Which operators carry a lower bound: two Si–C σ bonds of silirane

Silirane (C₂H₆Si, SMILES C1C[SiH2]1, with its heavy atoms numbered from the left). Bond lengths in Å: C2–Si, C1–Si 1.88. We keep 4 electrons in 4 delocalized RHF/6-31G orbitals, named by their main parts, and freeze the other 28. Filled in the mean field: 1 = σ(C1–Si) + σ(C2–Si), 2 = σ(C1–Si) − σ(C2–Si). Empty: 3 = σ*(C1–Si) − σ*(C2–Si), 4 = σ*(C1–Si) + σ*(C2–Si).

Let a_p and b_p remove an up and a down electron from orbital p, and E_pq = a_p†a_q + b_p†b_q. Then H = Σ h_pq E_pq + ½ Σ (pq|rs) (E_pq E_rs − δ_qr E_ps) is defined by these rounded integrals, with h_pq = h_qp and (pq|rs) = (qp|rs) = (rs|pq). Any others are set to zero. That can drop small repulsion integrals, apart from their mean field, which we add to h. With that and the rounding, this H is only a model of the active space. Energies are in millihartree.
h11 = −1798, h22 = −1479, h33 = −1064, h44 = −1024, h14 = 7, h23 = −114
(11|11) = 460, (11|22) = 409, (11|33) = 370, (11|44) = 407, (22|22) = 390, (22|33) = 359, (22|44) = 369, (33|33) = 357, (33|44) = 354, (44|44) = 393
(12|12) = 117, (13|13) = 51, (14|14) = 70, (23|23) = 85, (24|24) = 37, (34|34) = 59
(11|14) = 10, (11|23) = 66, (22|14) = 7, (22|23) = 36, (33|14) = 10, (33|23) = 21, (44|14) = −10, (44|23) = 34
(12|13) = 54, (12|24) = 30, (12|34) = 75, (13|24) = 40, (13|34) = 43, (14|23) = 61, (24|34) = 29

E₀ is the lowest energy of this finite-basis H for 4 electrons with total spin 0. ⟨H⟩ is linear in the moments γ_pq = ⟨E_pq⟩ and Γ(pq|rs) = ⟨E_pq E_rs⟩ − δ_qr γ_ps, the spin-free one- and two-electron reduced density matrices (RDMs). As H is real, we can take the state to be real, with γ_pq = γ_qp and Γ(pq|rs) = Γ(rs|pq) = Γ(qp|sr). Minimizing ⟨H⟩ over all values of the moments that meet a chosen set of necessary conditions is a semidefinite program, and gives a lower bound (the variational 2-RDM method, or bootstrap).

Our operators are the excitations E_pq, the triplet excitations M_pq = √6 b_p†a_q, the singlet pairs S_pq = b_q a_p + b_p a_q, the triplet pairs T_pq = √6 a_q a_p, the hole pairs S† and T†, and c_p = √2 a_p and c†. The square roots only clear fractions. Averaging a state over all directions of its spin leaves γ and Γ unchanged, so we always do so, for trial states too. Then γ and Γ determine the averages of our operators' products, through ⟨a_p†a_q⟩ = γ_pq/2, ⟨a_p†b_r†b_s a_q⟩ = [2Γ(pq|rs) + Γ(ps|rq)]/6 and ⟨a_p†a_r†a_s a_q⟩ = [Γ(pq|rs) − Γ(ps|rq)]/6, and the same with a and b exchanged.

The N-representability conditions that we impose are:
- Sum rules, two for the number of electrons and one for the total spin: Σ γ_pp = 4, Σ_r Γ(pq|rr) = 3γ_pq and Σ_r Γ(pr|rq) = 0.
- The square O†O has ⟨O†O⟩ ≥ 0 for every real combination O of the operators in a chosen basis, so that their moment matrix ⟨A†B⟩ is positive semidefinite. It has a block for each type of operator, and the constant 1 counts as type E. Complete blocks give the P (S, T), Q (S†, T†) and G (E, M) conditions.

For a cubic operator O, the three-body terms cancel in the anticommutator {O†, O} = O†O + OO†, which we take as its square. So ⟨{O†, O}⟩ ≥ 0 is one more condition on the same moments (Erdahl). Cubic operators in the basis get blocks of their own, with entries ⟨{A†, B}⟩. The blocks Ec and Ma hold the products E_pq c_r (spin 1/2) and M_pq a_r (spin 3/2), and if complete they give the T2 condition. Sc and Ta hold S_pq c_r (spin 1/2) and T_pq a_r (spin 3/2), and give T1. Not all are independent, as S_pq c_r + S_qr c_p + S_rp c_q = 0.

This H is small enough to diagonalize, so we do that first. To make a trial state, we take the main kets of the exact lowest state, and optimize and round their amplitudes. This trial state, which we don't normalize, gives an upper bound. In its kets, pq creates the singlet pair a_p†b_q† + a_q†b_p†, and pp creates a_p†b_p†.
ψ = 1000|11 22⟩ − 108|11 33⟩ − 47|22 44⟩ + 43|12 34⟩ − 38|22 33⟩ − 37|11 44⟩ + 11|33 44⟩ − 10|14 23⟩ − 5|14 22⟩ − 4|11 23⟩
Its energy is U ≈ −4328.085, and its correlation energy, counted from its first ket, is 26. The orbitals hold 1.98, 1.97, 0.04 and 0.02 electrons, each rounded separately. By the gap we mean U minus the lower bound, and by a gain or loss a rise or fall of the lower bound. We also use E₀ to judge our progress and decide when to stop.

With every linear and quadratic operator in the basis the gap is 0.756, and we keep those throughout. We start with all 116 cubic operators as well. The bound is then −4328.091, and the gap is 0.006. The question is which of our operators the bound needs, if we let the gap grow to a limit of about 0.38. Choices are made before rounding, and ties or very near ties are broken arbitrarily. Gains, losses and computed bounds follow from the rounded gaps, so a very small gain or loss shows as zero. Moments, matrix entries, weights and other diagnostics are each rounded from unrounded values, so they can disagree in the last digits, or show as zero when small. Numbers are computed in floating point unless they are called proved. Proved bounds are rounded outwards, and the windows between them come from the printed numbers, as do percentages. By the minimizer we mean the optimal moments, taken near their analytic centre if they aren't unique.

block | operators | gap without it | gap with no other cubic block
Ec | 64 | 0.029 | 0.006
Ma | 24 | 0.006 | 0.029
Sc | 24 | 0.006 | 0.029
Ta | 4 | 0.006 | 0.756

To make the search smaller, we first try removing each whole block, largest first, and do so unless the total loss would be too great. That removes blocks Ec, Ma and Ta, which leaves a gap of 0.029. We then try removing each operator in turn, and drop S12c4, S13c2, S13c4, S22c3, S24c1, S24c3, S33c2 and S44c3, which add little. That leaves a gap of 0.030. From here we remove one operator at a time. Removing an operator is like adding an infinite ε to its diagonal entry in the moment matrix. As ε grows, the bound falls at the rate Z, the operator's diagonal entry in the certificate's Gram matrix. But Z shrinks as other operators take over, at first over the range r = −Z/(dZ/dε). So Zr is a rough guide to the loss. It is usually too low, and far too low if the others can't take over fully. One extra solve gives Z and r for every operator, from the interior-point solver's Hessian on the central path at a barrier weight of gap/200. The first time, we try every removal by solving again. After that we try the four with the least Zr, five at random, and those that lost least when last tried. We take the one that loses least, and the tables show it with a random sample of the others that we tried.

With 16 operators left, the gap is 0.030. We try 16 removals, and show 8.
operator | Z | r | Zr | loss
S11c3 | 0.40 | 0.014 | 0.006 | 0.009
S12c3 | 105 | 0.000036 | 0.004 | 0.011
S22c1 | 0.050 | 0.021 | 0.001 | 0.026
S22c4 | 23 | 0.00013 | 0.003 | 0.010
S33c1 | 11 | 0.000065 | 0.001 | 0.029
S34c1 | 15 | 0.000095 | 0.001 | 0.014
S44c1 | 28 | 0.000031 | 0.001 | 0.016
S44c2 | 15 | 0.0040 | 0.060 | 0.044
We remove S11c3.
The new minimizer has γ23 = −0.003 (−0.006 in ψ; coefficient −228 in ⟨H⟩, counting every term with this moment) and Γ(12|31) = 0.0030 (0.0060 in ψ; coefficient 108 in ⟨H⟩). For A = S14c3, B = S34c1, C = S14c2 and D = S11c3,
⟨{A†, A}⟩ = 4 − 2γ11 − 2γ33 − 2γ44 + Γ(11|33) + 2Γ(11|44) + 2Γ(14|41) + Γ(33|44) = 0.015547
⟨{A†, B}⟩ = −2 + γ11 + γ33 + γ44 − Γ(11|44) + Γ(13|31) − Γ(14|41) − Γ(33|44) − Γ(34|43) = −0.023563, ⟨{B†, B}⟩ = 4 − 2γ11 − 2γ33 − 2γ44 + Γ(11|33) + Γ(11|44) + 2Γ(33|44) + 2Γ(34|43) = 0.03582
⟨{A†, C}⟩ = −2γ23 + Γ(11|23) + Γ(23|44) = 0, ⟨{B†, C}⟩ = γ23 + Γ(12|31) − Γ(23|44) − Γ(24|43) = −0.00099, ⟨{C†, C}⟩ = 4 − 2γ11 − 2γ22 − 2γ44 + Γ(11|22) + 2Γ(11|44) + 2Γ(14|41) + Γ(22|44) = 0.0155
⟨{A†, D}⟩ = −4γ14 + 4Γ(11|14) + 2Γ(14|33) = −0.00061, ⟨{B†, D}⟩ = 2γ14 − 2Γ(11|14) − 2Γ(13|34) − 2Γ(14|33) = 0.00032, ⟨{C†, D}⟩ = 2Γ(14|32) = 0.0382, ⟨{D†, D}⟩ = 8 − 8γ11 − 4γ33 + 4Γ(11|11) + 4Γ(11|33) = 0.1083
So O = A + 0.66B + 0.25C − 0.08D has ⟨{O†, O}⟩ = −0.000082, against 0.000014 in ψ.

With 15 operators left, the gap is 0.039. We try 11 removals, and show 5.
operator | Z | r | Zr | loss
S14c2 | 0.44 | 0.014 | 0.006 | 0.009
S22c1 | 0.049 | 0.035 | 0.002 | 0.022
S33c1 | 11 | 0.00011 | 0.001 | 0.027
S34c1 | 30 | 0.000061 | 0.002 | 0.015
S44c1 | 30 | 0.000052 | 0.002 | 0.019
We remove S14c2.
The new minimizer has γ23 = −0.0030 (−0.0063 in ψ; coefficient −228 in ⟨H⟩) and γ14 = −0.0117 (−0.0088 in ψ; coefficient 14 in ⟨H⟩). For A = S14c3, B = S44c2, C = S14c2 and D = S11c2,
⟨{A†, A}⟩ = 4 − 2γ11 − 2γ33 − 2γ44 + Γ(11|33) + 2Γ(11|44) + 2Γ(14|41) + Γ(33|44) = 0.015412
⟨{A†, B}⟩ = 2Γ(14|32) = 0.03817, ⟨{B†, B}⟩ = 8 − 4γ22 − 8γ44 + 4Γ(22|44) + 4Γ(44|44) = 0.10844
⟨{A†, C}⟩ = −2γ23 + Γ(11|23) + Γ(23|44) = 0, ⟨{B†, C}⟩ = −4γ14 + 2Γ(14|22) + 4Γ(14|44) = 0.0016, ⟨{C†, C}⟩ = 4 − 2γ11 − 2γ22 − 2γ44 + Γ(11|22) + 2Γ(11|44) + 2Γ(14|41) + Γ(22|44) = 0.0154
⟨{A†, D}⟩ = 2Γ(14|23) = −0.2476, ⟨{B†, D}⟩ = 4Γ(14|14) = −0.3830, ⟨{C†, D}⟩ = −4γ14 + 4Γ(11|14) + 2Γ(14|22) = −0.050, ⟨{D†, D}⟩ = 8 − 8γ11 − 4γ22 + 4Γ(11|11) + 4Γ(11|22) = 7.80
So O = A − 0.3B + 0.1C + 0.018D has ⟨{O†, O}⟩ = −0.00010, against 0.000094 in ψ.

With 14 operators left, the gap is 0.048. We try 8 removals, and show 5.
operator | Z | r | Zr | loss
S12c3 | 46 | 0.000030 | 0.001 | 0.007
S22c4 | 16 | 0.00011 | 0.002 | 0.012
S23c1 | 71 | 0.000024 | 0.002 | 0.014
S33c4 | 0.058 | 0.030 | 0.002 | 0.011
S44c2 | 16 | 0.0013 | 0.021 | 0.030
We remove S12c3. That makes S34c2 matter more: its loss rises from 0.013 to 0.064.
The new minimizer has Γ(11|23) = −0.0105 (−0.0133 in ψ; coefficient 132 in ⟨H⟩) and Γ(24|34) = −0.0001 (0.0003 in ψ; coefficient 58 in ⟨H⟩). For A = S23c1, B = S12c3, C = S44c1 and D = S33c1,
⟨{A†, A}⟩ = 4 − 2γ11 − 2γ22 − 2γ33 + Γ(11|22) + Γ(11|33) + 2Γ(22|33) + 2Γ(23|32) = 0.015619
⟨{A†, B}⟩ = −2 + γ11 + γ22 + γ33 − Γ(11|22) − Γ(12|21) + Γ(13|31) − Γ(22|33) − Γ(23|32) = −0.023555, ⟨{B†, B}⟩ = 4 − 2γ11 − 2γ22 − 2γ33 + 2Γ(11|22) + Γ(11|33) + 2Γ(12|21) + Γ(22|33) = 0.03569
⟨{A†, C}⟩ = 4Γ(24|34) = −0.00026, ⟨{B†, C}⟩ = −2Γ(24|34) = 0.00013, ⟨{C†, C}⟩ = 8 − 4γ11 − 8γ44 + 4Γ(11|44) + 4Γ(44|44) = 0.0216
⟨{A†, D}⟩ = −4γ23 + 2Γ(11|23) + 4Γ(23|33) = 0.00101, ⟨{B†, D}⟩ = 2γ23 − 2Γ(11|23) − 2Γ(12|31) − 2Γ(23|33) = 0.00045, ⟨{C†, D}⟩ = 4Γ(34|34) = 0.0447, ⟨{D†, D}⟩ = 8 − 4γ11 − 8γ33 + 4Γ(11|33) + 4Γ(33|33) = 0.1083
So O = A + 0.66B + 0.2C − 0.1D has ⟨{O†, O}⟩ = −0.00010, against 0.000071 in ψ.

With 13 operators left, the gap is 0.055. We try 11 removals, and show 8.
operator | Z | r | Zr | loss
S11c2 | 0.042 | 0.45 | 0.019 | 0.028
S14c3 | 96 | 0.00024 | 0.023 | 0.009
S22c1 | 0.083 | 0.18 | 0.015 | 0.037
S22c4 | 22 | 0.00063 | 0.014 | 0.025
S23c1 | 25 | 0.00011 | 0.003 | 0.055
S33c4 | 0.075 | 0.16 | 0.012 | 0.022
S34c1 | 116 | 0.00052 | 0.060 | 0.102
S34c2 | 88 | 0.00038 | 0.033 | 0.064
We remove S14c3. That makes S34c2 matter more: its loss rises from 0.064 to 0.090.
The new minimizer has this moment matrix. For A = S14c3 and B = S34c1,
⟨{A†, A}⟩ = 4 − 2γ11 − 2γ33 − 2γ44 + Γ(11|33) + 2Γ(11|44) + 2Γ(14|41) + Γ(33|44) = 0.01571
⟨{A†, B}⟩ = −2 + γ11 + γ33 + γ44 − Γ(11|44) + Γ(13|31) − Γ(14|41) − Γ(33|44) − Γ(34|43) = −0.02382, ⟨{B†, B}⟩ = 4 − 2γ11 − 2γ33 − 2γ44 + Γ(11|33) + Γ(11|44) + 2Γ(33|44) + 2Γ(34|43) = 0.03578
So O = A + 0.66B has ⟨{O†, O}⟩ = −0.00015, against 0.000088 in ψ.

With 12 operators left, the gap is 0.064. We try 6 removals.
operator | Z | r | Zr | loss
S11c4 | 5.8 | 0.00079 | 0.005 | 0.021
S22c4 | 19 | 0.00084 | 0.016 | 0.024
S23c1 | 21 | 0.00031 | 0.007 | 0.046
S33c1 | 19 | 0.0010 | 0.019 | 0.094
S33c4 | 0.065 | 0.20 | 0.013 | 0.023
S44c1 | 70 | 0.0065 | 0.46 | 0.136
We remove S11c4.
The new minimizer has Γ(24|34) = −0.0001 (0.0003 in ψ; coefficient 58 in ⟨H⟩) and γ44 = 0.01675 (0.01653 in ψ). For A = S23c4, B = S23c1, C = S11c4 and D = S44c1,
⟨{A†, A}⟩ = 4 − 2γ22 − 2γ33 − 2γ44 + 2Γ(22|33) + Γ(22|44) + 2Γ(23|32) + Γ(33|44) = 0.0158
⟨{A†, B}⟩ = −2γ14 + Γ(14|22) + Γ(14|33) = −0.00014, ⟨{B†, B}⟩ = 4 − 2γ11 − 2γ22 − 2γ33 + Γ(11|22) + Γ(11|33) + 2Γ(22|33) + 2Γ(23|32) = 0.0158
⟨{A†, C}⟩ = 4Γ(12|13) = −0.00183, ⟨{B†, C}⟩ = −2Γ(12|43) − 2Γ(13|42) = 0.0182, ⟨{C†, C}⟩ = 8 − 8γ11 − 4γ44 + 4Γ(11|11) + 4Γ(11|44) = 0.0215
⟨{A†, D}⟩ = −2Γ(12|43) − 2Γ(13|42) = 0.01820, ⟨{B†, D}⟩ = 4Γ(24|34) = −0.0004, ⟨{C†, D}⟩ = 4γ14 − 4Γ(11|14) − 4Γ(14|44) = −0.0005, ⟨{D†, D}⟩ = 8 − 4γ11 − 8γ44 + 4Γ(11|44) + 4Γ(44|44) = 0.0213
So O = A − 0.9B + 0.8C − 0.8D has ⟨{O†, O}⟩ = −0.0020, against 0.00007 in ψ.

With 11 operators left, the gap is 0.085. We try 8 removals, and show 6.
operator | Z | r | Zr | loss
S22c1 | 0.059 | 0.15 | 0.009 | 0.068
S22c4 | 17 | 0.00058 | 0.010 | 0.020
S23c1 | 34 | 0.00024 | 0.008 | 0.027
S23c4 | 89 | 0.00048 | 0.043 | 0.098
S33c1 | 17 | 0.00061 | 0.010 | 0.130
S33c4 | 0.069 | 0.15 | 0.010 | 0.028
We remove S22c4.
The new minimizer has Γ(22|23) = −0.0046 (−0.0072 in ψ; coefficient 72 in ⟨H⟩) and γ44 = 0.01676 (0.01653 in ψ). For A = S23c4, B = S44c1, C = S22c4 and D = S33c4,
⟨{A†, A}⟩ = 4 − 2γ22 − 2γ33 − 2γ44 + 2Γ(22|33) + Γ(22|44) + 2Γ(23|32) + Γ(33|44) = 0.01558
⟨{A†, B}⟩ = −2Γ(12|43) − 2Γ(13|42) = 0.01829, ⟨{B†, B}⟩ = 8 − 4γ11 − 8γ44 + 4Γ(11|44) + 4Γ(44|44) = 0.02173
⟨{A†, C}⟩ = −4γ23 + 4Γ(22|23) + 2Γ(23|44) = 0.00006, ⟨{B†, C}⟩ = −4Γ(12|42) = −0.00015, ⟨{C†, C}⟩ = 8 − 8γ22 − 4γ44 + 4Γ(22|22) + 4Γ(22|44) = 0.1104
⟨{A†, D}⟩ = −4γ23 + 4Γ(23|33) + 2Γ(23|44) = 0.0214, ⟨{B†, D}⟩ = −4Γ(13|43) = −0.0017, ⟨{C†, D}⟩ = 4Γ(23|23) = −0.852, ⟨{D†, D}⟩ = 8 − 8γ33 − 4γ44 + 4Γ(33|33) + 4Γ(33|44) = 7.79
So O = A − 0.8B − 0.15C − 0.02D has ⟨{O†, O}⟩ = −0.00025, against 0.00039 in ψ.

With 10 operators left, the gap is 0.105. We try 8 removals, and show 7.
operator | Z | r | Zr | loss
S22c1 | 0.073 | 0.22 | 0.016 | 0.089
S23c1 | 0.81 | 0.010 | 0.008 | 0.020
S33c1 | 19 | 0.00086 | 0.016 | 0.148
S33c4 | 0.0029 | 3.7 | 0.011 | 0.018
S34c2 | 82 | 0.0011 | 0.090 | 0.070
S44c1 | 64 | 0.0086 | 0.55 | 0.209
S44c2 | 22 | 0.0042 | 0.092 | 0.129
We remove S33c4.
The new minimizer has Γ(11|44) = 0.0141 (0.0147 in ψ) and Γ(13|42) = 0.00458 (0.00482 in ψ; coefficient 80 in ⟨H⟩). For A = S23c4, B = S44c1, C = S23c1 and D = S33c4,
⟨{A†, A}⟩ = 4 − 2γ22 − 2γ33 − 2γ44 + 2Γ(22|33) + Γ(22|44) + 2Γ(23|32) + Γ(33|44) = 0.01563
⟨{A†, B}⟩ = −2Γ(12|43) − 2Γ(13|42) = 0.01831, ⟨{B†, B}⟩ = 8 − 4γ11 − 8γ44 + 4Γ(11|44) + 4Γ(44|44) = 0.02148
⟨{A†, C}⟩ = −2γ14 + Γ(14|22) + Γ(14|33) = −0.0002, ⟨{B†, C}⟩ = 4Γ(24|34) = −0.0010, ⟨{C†, C}⟩ = 4 − 2γ11 − 2γ22 − 2γ33 + Γ(11|22) + Γ(11|33) + 2Γ(22|33) + 2Γ(23|32) = 0.016
⟨{A†, D}⟩ = −4γ23 + 4Γ(23|33) + 2Γ(23|44) = 0.037, ⟨{B†, D}⟩ = −4Γ(13|43) = −0.002, ⟨{C†, D}⟩ = 2Γ(14|23) = −0.25, ⟨{D†, D}⟩ = 8 − 8γ33 − 4γ44 + 4Γ(33|33) + 4Γ(33|44) = 7.79
So O = A − 0.9B − 0.2C − 0.01D has ⟨{O†, O}⟩ = −0.00057, against 0.00041 in ψ.

With 9 operators left, the gap is 0.123. We try 9 removals, and show 6.
operator | Z | r | Zr | loss
S11c2 | 0.084 | 1.1 | 0.092 | 0.127
S22c1 | 0.077 | 0.28 | 0.022 | 0.108
S23c1 | 0.22 | 0.028 | 0.006 | 0.009
S23c4 | 112 | 0.0028 | 0.31 | 0.248
S34c1 | 118 | 0.0010 | 0.12 | 0.127
S44c1 | 62 | 0.0075 | 0.47 | 0.199
We remove S23c1.
The new minimizer has γ23 = −0.011 (−0.006 in ψ; coefficient −228 in ⟨H⟩) and Γ(11|44) = 0.0139 (0.0147 in ψ). For A = S44c1, B = S33c1, C = S23c1 and D = S22c1,
⟨{A†, A}⟩ = 8 − 4γ11 − 8γ44 + 4Γ(11|44) + 4Γ(44|44) = 0.02118
⟨{A†, B}⟩ = 4Γ(34|34) = 0.04478, ⟨{B†, B}⟩ = 8 − 4γ11 − 8γ33 + 4Γ(11|33) + 4Γ(33|33) = 0.11002
⟨{A†, C}⟩ = 4Γ(24|34) = −0.0015, ⟨{B†, C}⟩ = −4γ23 + 2Γ(11|23) + 4Γ(23|33) = 0.0053, ⟨{C†, C}⟩ = 4 − 2γ11 − 2γ22 − 2γ33 + Γ(11|22) + Γ(11|33) + 2Γ(22|33) + 2Γ(23|32) = 0.016
⟨{A†, D}⟩ = 4Γ(24|24) = −0.2870, ⟨{B†, D}⟩ = 4Γ(23|23) = −0.8517, ⟨{C†, D}⟩ = −4γ23 + 2Γ(11|23) + 4Γ(22|23) = −0.052, ⟨{D†, D}⟩ = 8 − 4γ11 − 8γ22 + 4Γ(11|22) + 4Γ(22|22) = 7.80
So O = A − 0.8B + 0.2C − 0.046D has ⟨{O†, O}⟩ = −0.00053, against 0.0012 in ψ.

With 8 operators left, the gap is 0.132. We try 7 removals, and show 6.
operator | Z | r | Zr | loss
S11c2 | 0.087 | 1.4 | 0.12 | 0.137
S22c1 | 0.070 | 0.30 | 0.021 | 0.118
S23c4 | 111 | 0.0035 | 0.39 | 0.267
S33c1 | 17 | 0.0011 | 0.019 | 0.157
S34c1 | 122 | 0.0014 | 0.17 | 0.137
S34c2 | 68 | 0.0012 | 0.082 | 0.064
We remove S34c2. That makes S33c1 matter more: its loss rises from 0.157 to 0.235.

With 7 operators left, the gap is 0.196. We try 6 removals.
operator | Z | r | Zr | loss
S11c2 | 0.060 | 2.1 | 0.13 | 0.137
S22c1 | 0.11 | 1.3 | 0.14 | 0.222
S33c1 | 31 | 0.026 | 0.81 | 0.235
S34c1 | 76 | 0.0058 | 0.44 | 0.137
S44c1 | 15 | 0.0087 | 0.13 | 0.188
S44c2 | 14 | 0.019 | 0.27 | 0.137
We remove S11c2. That makes S33c1 matter more: its loss rises from 0.235 to 0.375.

Next we remove these, with the gap after each: S34c1 → 0.333; S44c2 → 0.333.

We stop at four operators, the fewest that we set out to keep. The cheapest further removal, of S44c1, would leave a gap of 0.563. We end with these 4 cubic operators, for which the bound is −4328.418 and the gap is 0.333:
Block Sc: S22c1, S23c4, S33c1, S44c1

Losses don't add. Two operators that can stand in for each other lose more together than the sum, and two that need each other lose less. We try all 6 pairs that share an orbital or a block:
A | B | without A | without B | without both
S22c1 | S23c4 | 0.334 | 0.304 | 0.415
S22c1 | S33c1 | 0.334 | 0.422 | 0.422
S22c1 | S44c1 | 0.334 | 0.230 | 0.396
S23c4 | S33c1 | 0.304 | 0.422 | 0.423
S23c4 | S44c1 | 0.304 | 0.230 | 0.423
S33c1 | S44c1 | 0.422 | 0.230 | 0.423

For comparison, a greedy search upwards from no cubic operators picks these, with the gap after each: M23a4, M31a3 and M32a4 → 0.362; M42a3 → 0.328.

The dual solution is a certificate: it writes ⟨H⟩ as the bound plus nonnegative terms, such as weighted squares. A term's slack is its value in ψ, so the slacks add up to the gap and show where the bound, or ψ, falls short. In a tight certificate, an operator's square can therefore have a large weight only if the operator nearly annihilates ψ. A certificate's split into squares isn't unique, so squares that we quote in different places can come from different splits.

The sum-of-squares certificate for the conditions that we chose, rounded to rational numbers and verified in exact arithmetic, proves E₀ ≥ −4328.419. These are some of its main squares:
weight | operator | slack
226 | E14 + 0.68 E23 + 0.14 E32 + 0.09 E41 + … | 0.049
155 | E13 + 0.9 E24 + 0.36 E34 + 0.34 E12 + … | 0.052
127 | S34 + 0.09 S12 + 0.04 S13 + … | 0.009
60 | E12 + 0.81 E34 + 0.6 E43 + 0.42 E21 + … | 0.055
41 | S44 + 0.87 S33 + 0.13 S22 − 0.13 S14 + … | 0.013
47 | S23c4 − 0.89 S33c1 + 0.45 S44c1 − 0.05 S22c1 | 0.026
Since E12 puts an electron into the nearly full orbital 1, it nearly annihilates ψ, and its square averages to only 0.025 there.
To see why S33 and S22 go together, note that S33|11 33⟩ = S22|11 22⟩. These kets have amplitudes −108 and 1000 in ψ, so they cancel in S33 + 0.11 S22. Its square averages to 0.0058 in ψ, against 0.052 for S33 alone.
Note that S33c1|11 33⟩ = S22c1|11 22⟩. These kets have amplitudes −108 and 1000 in ψ, so they cancel in S33c1 + 0.11 S22c1. Its square averages to 0.017 in ψ, against 0.11 for S33c1 alone.

With the trial state, we have proved −4328.419 ≤ E₀ ≤ −4328.084, a window of 0.335, or 1.3% of ψ's correlation energy. Our earlier diagonalization gave E₀ ≈ −4328.091, so the lower bound is off by 0.328 and the upper by 0.007.